Sturmian bounds for H₆⁵⁺ as a piece of the body-centred cubic lattice

Nuclei 1–6, each of charge 1, are fixed at (0,2,0), (1,1,1), (2,0,0), (2,2,0), (2,2,2) and (3,3,1), in units of 1.2/√3. An electron in ℝ³, at distances r₁, …, r₆ from them, has H = −½Δ − 1/r₁ − … − 1/r₆ in atomic units. We enclose its ground energy E.

Bounds are rounded outwards (lower ones down, upper ones up), and the ratios Mv/v up for E's lower bound and down for its upper one. Gaps and percentages of −E come from the printed bounds.

The point group Cs makes the sites within {1,3} equivalent. The table gives the distances Rᵢⱼ, the potential of the other charges Zⱼ, and ⟨H⟩ (rounded up) in each nucleus's own 1s orbital. Distances, overlaps and matrices are shown rounded, but used unrounded.
site | to 1 | to 2 | to 3 | to 4 | to 5 | to 6 | Σ Zⱼ/Rᵢⱼ | 1s energy
1 | 0 | 1.2 | 1.96 | 1.39 | 1.96 | 2.30 | 3.01 | −3.16
2 | 1.2 | 0 | 1.2 | 1.2 | 1.2 | 1.96 | 3.84 | −3.64
4 | 1.39 | 1.2 | 1.39 | 0 | 1.39 | 1.2 | 3.83 | −3.67
5 | 1.96 | 1.2 | 1.96 | 1.39 | 0 | 1.2 | 3.41 | −3.40
6 | 2.30 | 1.96 | 2.30 | 1.2 | 1.2 | 0 | 3.05 | −3.15
Site 4 gives E ≤ −3.67, and merging all 6 units of charge gives E ≥ −18.

In the inner product of −½Δ + k²/2, k/rᵢ = Σₙ Pᵢₙ/n, where Pᵢₙ projects on the n² Sturmians of shell n about site i (hydrogen orbitals, all with exponent k). So H ≥ −k²/2 exactly when K = Σ ZᵢPᵢₙ/n is at most k (Birman–Schwinger). Past shell N, replacing 1/n by 1/(N+1) raises K and gives a lower bound on E, while replacing it by 0 gives an upper bound. As Σₙ Pᵢₙ = 1, either leaves a finite matrix.

For N = 1, K ≤ 3 + ½Σ ZᵢPᵢ₁, and that sum's nonzero eigenvalues are those of Mᵢⱼ = S(Rᵢⱼ)Zⱼ, with the overlap S(R) = (1+kR)e^(−kR). For a positive v, the top one lies between the least and greatest (Mv)ᵢ/vᵢ (Collatz–Wielandt). At k = 3.65, S(1.2) = 0.067, S(1.39) = 0.039, S(1.96) = 0.0064 and S(2.30) = 0.0021. Here are M, with its columns summed over equivalent sites, and a v:
M | 1,3 | 2 | 4 | 5 | 6 | v | Mv/v
1 | 1.006 | 0.067 | 0.039 | 0.006 | 0.002 | 1 | 1.121
2 | 0.135 | 1 | 0.067 | 0.067 | 0.006 | 1 | 1.276
4 | 0.077 | 0.067 | 1 | 0.039 | 0.067 | 1 | 1.251
5 | 0.013 | 0.067 | 0.039 | 1 | 0.067 | 1 | 1.187
6 | 0.004 | 0.006 | 0.067 | 0.067 | 1 | 1 | 1.146
So K ≤ 3 + 1.276/2 ≤ 3.65, and E ≥ −6.66125.
For the upper bound, K ≥ Σ ZᵢPᵢ₁. At k = 2, S(1.2) = 0.308, S(1.39) = 0.236, S(1.96) = 0.098 and S(2.30) = 0.056. Here are M, with its columns summed over equivalent sites, and a v:
M | 1,3 | 2 | 4 | 5 | 6 | v | Mv/v
1 | 1.098 | 0.308 | 0.236 | 0.098 | 0.056 | 4 | 2.092
2 | 0.617 | 1 | 0.308 | 0.308 | 0.098 | 6 | 2.041
4 | 0.472 | 0.308 | 1 | 0.236 | 0.308 | 6 | 2.025
5 | 0.195 | 0.308 | 0.236 | 1 | 0.308 | 5 | 2.056
6 | 0.113 | 0.098 | 0.308 | 0.308 | 1 | 4 | 2.107
So K reaches 2.025 ≥ 2, and E ≤ −2.

More shells, with k tuned, give these bounds in interval arithmetic. Only functions invariant under Cs are needed, as the ground state is positive.
N | functions | tail 6/(N+1) | lower | upper | gap/(−E) | time
1 | 5 | 3 | −6.50 | −2.05 | 100% | 40 ms
2 | 21 | 2 | −4.76 | −3.32 | 32% | 30 ms
3 | 54 | 3/2 | −4.53 | −4.13 | 8.9% | 40 ms
4 | 110 | 6/5 | −4.496 | −4.414 | 1.8% | 50 ms
6 | 315 | 6/7 | −4.482 | −4.461 | 0.47% | 0.1 s
8 | 684 | 2/3 | −4.4770 | −4.4674 | 0.21% | 0.8 s
11 | 1650 | 1/2 | −4.4750 | −4.4709 | 0.092% | 4.7 s
From N = 6 to 11 the gap falls like N^−2.7. The upper bound passes site 4's −3.67 by N = 3. An uncertified Ritz calculation in 294 Gaussians gives −4.4735.

A cut only misprices the weight beyond it. Here, uncertified, are the N = 11 trial state's weights ⟨Pᵢₙ⟩ in percent, the Gaussians' ⟨1/rᵢ⟩ = −∂E/∂Zᵢ, and the same derivative of the N = 2 lower bound.
site | n=1 | 2 | 3 | 4 | 5 | n>5 | ⟨1/rᵢ⟩ | at N=2
1 | 9.1 | 27.7 | 39.8 | 19.1 | 2.1 | 2.2 | 0.787 | 0.963
2 | 34.1 | 42.4 | 19.0 | 2.6 | 0.9 | 1.0 | 1.18 | 1.37
4 | 34.7 | 43.0 | 19.0 | 1.6 | 0.8 | 0.9 | 1.20 | 1.34
5 | 18.0 | 36.7 | 33.6 | 9.4 | 0.9 | 1.4 | 0.949 | 1.13
6 | 8.2 | 24.7 | 36.7 | 22.2 | 5.2 | 3.0 | 0.752 | 0.963
So ⟨−½Δ⟩ ≈ −4.473 + 2×0.787 + 1.18 + 1.20 + 0.949 + 0.752 ≈ 1.2. Cutting only some sites from 8 shells to 2 drops the lower bound from −4.477 to −4.585 for {1,3} (2.4% of −E), −4.547 for {6} (1.6%), −4.504 for {5} (0.60%), −4.490 for {2} (0.29%) and −4.487 for {4} (0.22%).

Taking one nucleus away, with the others fixed, releases its repulsion less the rise in E:
removed | N | new E | repulsion lost | net energy released
1 | 8 | [−3.7651, −3.7569] | [3.0108, 3.0109] | [2.292, 2.306]
2 | 10 | [−3.4743, −3.4693] | [3.8436, 3.8437] | [2.8379, 2.8471]
4 | 10 | [−3.4460, −3.4408] | [3.8317, 3.8318] | [2.7975, 2.8069]
5 | 10 | [−3.6446, −3.6397] | [3.4089, 3.4090] | [2.5736, 2.5827]
6 | 14 | [−3.8020, −3.8002] | [3.0473, 3.0474] | [2.3725, 2.3785]
Losing nucleus 2 provably releases most among these.